Weighted cluster bounds for the two-orbital Hubbard model on the dimerized chain at n = 2

Spin-½ electrons move on an infinite one-dimensional lattice with sites A and B in each cell. Each site i also has a second orbital, labelled i′. Each cell's bonds, with the far end's cell offset in brackets, are of two types:
  α (strong): A–B, with t = 1, t′ = 0.5
  β (weak): B–A(1), with t = 0.7, t′ = 0.35
Each site has two bonds.

  H = Σ_bonds [−t T_ij − t′ T_i′j′] + Σ_sites [(U/2) q_i² + (U₂/2) q_i′² + U′ q_i q_i′],

with T_ij = Σ_σ (c†_iσ c_jσ + h.c.) and q_i = n_i − 1. Here U = 4, U₂ = 4 and U′ = 4. There are n = 2 electrons per site, or 4 per cell, and e is the ground-state energy per site. How well do clusters of 2 to 4 sites bound e from below?

Bounds are rounded outwards (lower ones down, upper ones up), and levels are rounded down unless marked “about”. Unless stated otherwise, gaps and percentages come from the printed numbers.

Single bonds. Sharing each site's terms equally among its bonds writes H as a sum of two-site operators h.
  α, 1 per cell: h = −T_12 − 0.5 T_1′2′ + (q_1² + q_1′² + q_2² + q_2′²) + 2(q_1 q_1′ + q_2 q_2′). With N = 0 to 8 electrons the lowest levels are 8, 4, 3 − √5 ≥ 0.7639, −1.0189, −1.8695, −1.0189, 3 − √5 ≥ 0.7639, 4 and 8.
  β, 1 per cell: h = −0.7 T_12 − 0.35 T_1′2′ + (q_1² + q_1′² + q_2² + q_2′²) + 2(q_1 q_1′ + q_2 q_2′). The levels are 8, 4.3, 3 − 0.2√74 ≥ 1.2795, −0.3628, −1.1157, −0.3628, 3 − 0.2√74 ≥ 1.2795, 4.3 and 8.
The minima add, so e ≥ [−1.8695 − 1.1157]/2 = −1.4926.

Upper bounds come from trial states. Uncorrelated sites, filled at random so as to minimize just the on-site terms, have energy 0. A Hartree–Fock state (local spins up to 0.48 per orbital, hardly any net spin) gives e ≤ −0.4494. Matrix-product states of bond dimension 16, 40 and 100 give e ≤ −0.7246, −0.7382 and −0.7425. A gap is the distance from a lower bound to −0.7425, relative to the energy 0.7425 gained over the uncorrelated sites.

Anderson's clusters. Averaging a ground state over the lattice's symmetries keeps its energy and gives equivalent terms equal means. All sites are equivalent. So if a cluster operator h has the same total coefficient, for each type of term, as one cell of H, then 2e = ⟨h⟩, which is at least the lowest level λ of h over all sectors of particle number and Sᶻ. Particle–hole symmetry makes a chemical potential unnecessary. A cluster's means refer to the lowest state of h, or to a mixture if there are several. The table gives the lower bound on e when each total is shared equally, and when the shares are optimized. Sites are named by position, so B1 is site B of cell 1.
row | sites | bonds | largest sector | equal weights | optimized | gap | seconds
(a) | A0 B0 A1 | 1α 1β | 400 | −0.9600 | −0.8498 | 14% | 0.3
(b) | A0 B0 A1 B1 | 2α 1β | 4900 | −0.8615 | −0.8168 | 10% | 6
Optimized, (a) with 3 sites beats every equal-weight row.

Number the sites as listed, from 1. Row (a) has bonds α 12, β 23. In its certificate, h is the sum over rows of the coefficient times the average of the operators.
operators | equal share | mean at equal shares (uncertified) | optimized coefficient, rounded
q_i², total 4:
  q_1² | 1/3 | 0.36 | 1.05
  q_2² | 1/3 | 0.39 | 3
  q_3² | 1/3 | 0.10 | −0.05
q_i′², total 4:
  q_1′² | 1/3 | 0.30 | 1.06
  q_2′² | 1/3 | 0.32 | 2.95
  q_3′² | 1/3 | 0.06 | −0.01
q_i q_i′, total 8:
  q_1 q_1′ | 1/3 | −0.18 | 2.12
  q_2 q_2′ | 1/3 | −0.19 | 5.93
  q_3 q_3′ | 1/3 | −0.03 | −0.05
The terms that leave no choice add −T_12 − 0.5 T_1′2′ − 0.7 T_23 − 0.35 T_2′3′.
With 0, 1, 2, … electrons the lowest levels are about 16.00, 6.85, 2.35, −0.45, −1.699, −1.702, −1.700, −1.702, −1.699, −0.45, 2.35, 6.85, 16.00. The proved minimum gives e ≥ −1.7024/2 = −0.8512. A separate certificate, not shown, has less rounded coefficients, and its own minimum over all particle numbers gives −0.8498. Equal weights let ⟨q_2²⟩ exceed ⟨q_3²⟩ by 0.29, and the optimum brings both to about 0.38.

Reweighting (a) gains 0.1102, or 51% of its gap at equal weights. By the unrounded bounds of separate runs, reweighting only q_i² with q_i′² gives 4% of that gain and only q_i q_i′ gives 1%.

The gap 0.1073 of (a) splits among the terms of H by the difference of their uncertified means:
term | coefficient per site | mean in the bound | in the best trial state | part of the gap
T_ij on α bonds | −0.5 | 1.29197 | 1.41657 | −0.0623
T_i′j′ on α bonds | −0.25 | 1.21136 | 1.33685 | −0.0314
T_ij on β bonds | −0.35 | 0.90616 | 0.39610 | 0.1785
T_i′j′ on β bonds | −0.175 | 0.78015 | 0.25973 | 0.0911
q_i² | 2 | 0.37940 | 0.37229 | −0.0142
q_i′² | 2 | 0.32305 | 0.31868 | −0.0087
q_i q_i′ | 4 | −0.21304 | −0.22448 | −0.0458
These approximate parts add up to 0.1072.

Result: −0.8168 ≤ e ≤ −0.7425, a gap of 10%. The lower bound comes from row (b), by a separate certificate that is not shown. The best mean-field energy found, −0.4494, is too high by 0.2931 to 0.3674.